Intermediate Hamiltonians for a Gaussian shell

In the continuum in three dimensions, H = −∇² + V(r) (ħ = 1, mass ½), with V(r) = −2e^(−(r − 5)²). Bound the lowest level E with ℓ = 0 and with ℓ = 1, by splitting off a solvable Coulomb Hamiltonian H₀ and projecting the rest on N functions. Errors, in brackets, are relative to the binding energy.

Bounds are rounded outwards (lower ones down, upper ones up), and the Sturmians' κ and Z in the safe direction. Errors come from the printed numbers.

Write H = H₀ + W with W > 0. By Cauchy–Schwarz, W ≥ Σ|i⟩(B⁻¹)ᵢⱼ⟨j| for any N functions, where Bᵢⱼ = ⟨i|1/W|j⟩. Bazley takes H₀'s lowest eigenstates, so the levels are bounded below by those of an N×N matrix, but capped at the first level of H₀ that is left out. Ritz's upper bound uses ⟨i|W|j⟩ in place of B⁻¹. Integrals and eigenvalues are enclosed in interval arithmetic, and errors are measured from the middle of a validated node count's interval. The tables give that matrix's lowest eigenvalue, the cap, and the resulting bounds.

For ℓ = 0, −0.9546 < E < −0.9545. The base potential −11/r leaves W = 11/r − 2e^(−(r − 5)²). H₀'s levels begin −30.25, −7.5625 and −121/36, and its first two reduced radial functions are r e^(−11r/2) and (1 − 11r/4)r e^(−11r/4). In the first, ⟨1/W⟩ ≈ 0.0247934, whose inverse 40.3333 replaces ⟨W⟩ ≈ 60.5000. For N = 2, with normalized functions, B ≈ [[0.0247934, −0.00923474], [−0.00923474, 0.0991882]] and B⁻¹ ≈ [[41.7822, 3.89006], [3.89006, 10.4440]].
N | matrix's lowest | cap | lower | Ritz
1 | 10.08 | −7.5625 | −7.57 (693%) | 30.3 (3270%)
2 | 1.390 | −121/36 | −3.37 (253%) | 1.90 (299%)
3 | −0.0183 | −121/64 | −1.891 (98%) | 0.41 (143%)
4 | −1.3198 | −1.21 | −1.320 (38%) | −0.613 (36%)
6 | −1.3069 | −121/196 | −1.307 (37%) | −0.765 (20%)
The cap sets the lower bound on E at N = 1, 2 and 3.

The deeper base −14/r, tuned for N = 6, has the levels −49, −49/4 and −49/9. In its lowest state, ⟨1/W⟩ ≈ 0.01530612, whose inverse 65.3333 replaces ⟨W⟩ ≈ 98.0000. For N = 2, with normalized functions, B ≈ [[0.01530612, −0.005701037], [−0.005701037, 0.06122480]] and B⁻¹ ≈ [[67.6807, 6.30219], [6.30219, 16.9201]].
N | matrix's lowest | cap | lower | Ritz
1 | 16.33 | −49/4 | −12.3 (1190%) | 49.0 (5230%)
2 | 2.252 | −49/9 | −5.45 (471%) | 3.08 (423%)
3 | 0.582 | −49/16 | −3.07 (222%) | 0.75 (179%)
4 | −0.6403 | −1.96 | −1.96 (105%) | −0.036 (96%)
6 | −1.0651 | −1 | −1.066 (12%) | −0.865 (9.4%)
The cap sets the lower bound on E at N = 1, 2, 3 and 4.

Bound Coulomb states are not complete, but the Sturmians Sₙ, which are r e^(−κr) times Laguerre polynomials orthonormal in the weight 1/r, are. With a base −Z/r, they make H₀ + κ² diagonal, with entries 2κ(n + 1) − Z for n = 0, 1, …. Projecting W on Sₙ/r then proves E ≥ −κ² if that diagonal plus B⁻¹ is positive, and no omitted entry is negative. Any Z ≥ 11 keeps W positive, and Z is taken about as large as the omitted entries allow. The Ritz column uses its own κ, at which −κ² is its result. For N = 1, κ = 2.75 and Z = 11 give the entries −5.5 and 0, and B⁻¹ ≈ 11.0000 lifts the first to 5.5. For N = 2, κ = 1.834 and Z = 11 give the entries −7.332, −3.664 and 0.004. Then B ≈ [[0.0909110, −0.0000165190], [−0.0000165190, 0.0910590]], and the sum [[3.66777, 0.00199547], [0.00199547, 7.31789]] has determinant 27.
N | κ | Z | lower | Sturmian Ritz | time
1 | 2.75 | 11 | −7.57 (693%) | −0.191 (80%) | 80 ms
2 | 1.834 | 11 | −3.37 (253%) | −0.432 (55%) | 0.3 s
3 | 1.375 | 11 | −1.891 (98%) | −0.660 (31%) | 0.5 s
4 | 1.126 | 11.1 | −1.268 (33%) | −0.667 (30%) | 0.8 s
6 | 1.029 | 14.3 | −1.059 (11%) | −0.801 (16%) | 1.4 s
From below, six Sturmians beat the best result with six bound states.

For ℓ = 1, −0.8664 < E < −0.8663. With the base −11/r, H₀'s levels begin −7.5625, −121/36 and −121/64, and its first two reduced radial functions are r²e^(−11r/4) and (1 − 11r/12)r²e^(−11r/6). In the first, ⟨1/W⟩ ≈ 0.0826508, whose inverse 12.0991 replaces ⟨W⟩ ≈ 15.1249. For N = 2, with normalized functions, B ≈ [[0.0826508, −0.0295258], [−0.0295258, 0.235115]] and B⁻¹ ≈ [[12.6674, 1.59077], [1.59077, 4.45301]].
N | matrix's lowest | cap | lower | Ritz
1 | 4.537 | −121/36 | −3.37 (289%) | 7.57 (974%)
2 | 0.538 | −121/64 | −1.90 (119%) | 1.15 (233%)
3 | −1.2344 | −1.21 | −1.235 (43%) | −0.388 (55%)
4 | −1.2335 | −121/144 | −1.234 (42%) | −0.601 (31%)
6 | −1.1950 | −121/256 | −1.195 (38%) | −0.721 (17%)
The cap sets the lower bound on E at N = 1 and 2.

The deeper base −15/r, tuned for N = 6, has the levels −225/16, −6.25 and −225/64. In its lowest state, ⟨1/W⟩ ≈ 0.0444445, whose inverse 22.5000 replaces ⟨W⟩ ≈ 28.1250. For N = 2, with normalized functions, B ≈ [[0.04444449, −0.01573083], [−0.01573083, 0.1114567]] and B⁻¹ ≈ [[23.6831, 3.34259], [3.34259, 9.44386]].
N | matrix's lowest | cap | lower | Ritz
1 | 8.437 | −6.25 | −6.25 (621%) | 14.1 (1730%)
2 | 1.771 | −225/64 | −3.52 (306%) | 2.22 (356%)
3 | −0.0510 | −9/4 | −2.25 (160%) | 0.50 (158%)
4 | −0.9618 | −25/16 | −1.563 (80%) | −0.713 (18%)
6 | −0.9648 | −225/256 | −0.965 (11%) | −0.729 (16%)
The cap sets the lower bound on E at N = 1, 2, 3 and 4.

With Sturmians, the entries are 2κ(n + 2) − Z. For N = 1, κ = 1.834 and Z = 11 give the entries −3.664 and 0.004, and B⁻¹ ≈ 10.9919 lifts the first to 7.3. For N = 2, κ = 1.375 and Z = 11 give the entries −5.5, −2.75 and 0. Then B ≈ [[0.09210548, −0.005168148], [−0.005168148, 0.1140676]], and the sum [[5.38479, 0.493165], [0.493165, 6.03908]] has determinant 32.
N | κ | Z | lower | Sturmian Ritz | time
1 | 1.834 | 11 | −3.37 (289%) | −0.298 (66%) | 0.2 s
2 | 1.375 | 11 | −1.90 (119%) | −0.541 (38%) | 0.5 s
3 | 1.1 | 11 | −1.210 (40%) | −0.543 (37%) | 0.7 s
4 | 1.029 | 12.2 | −1.059 (22%) | −0.688 (21%) | 1.0 s
6 | 0.972 | 15.5 | −0.945 (9.1%) | −0.769 (11%) | 1.6 s
From below, six Sturmians beat the best result with six bound states.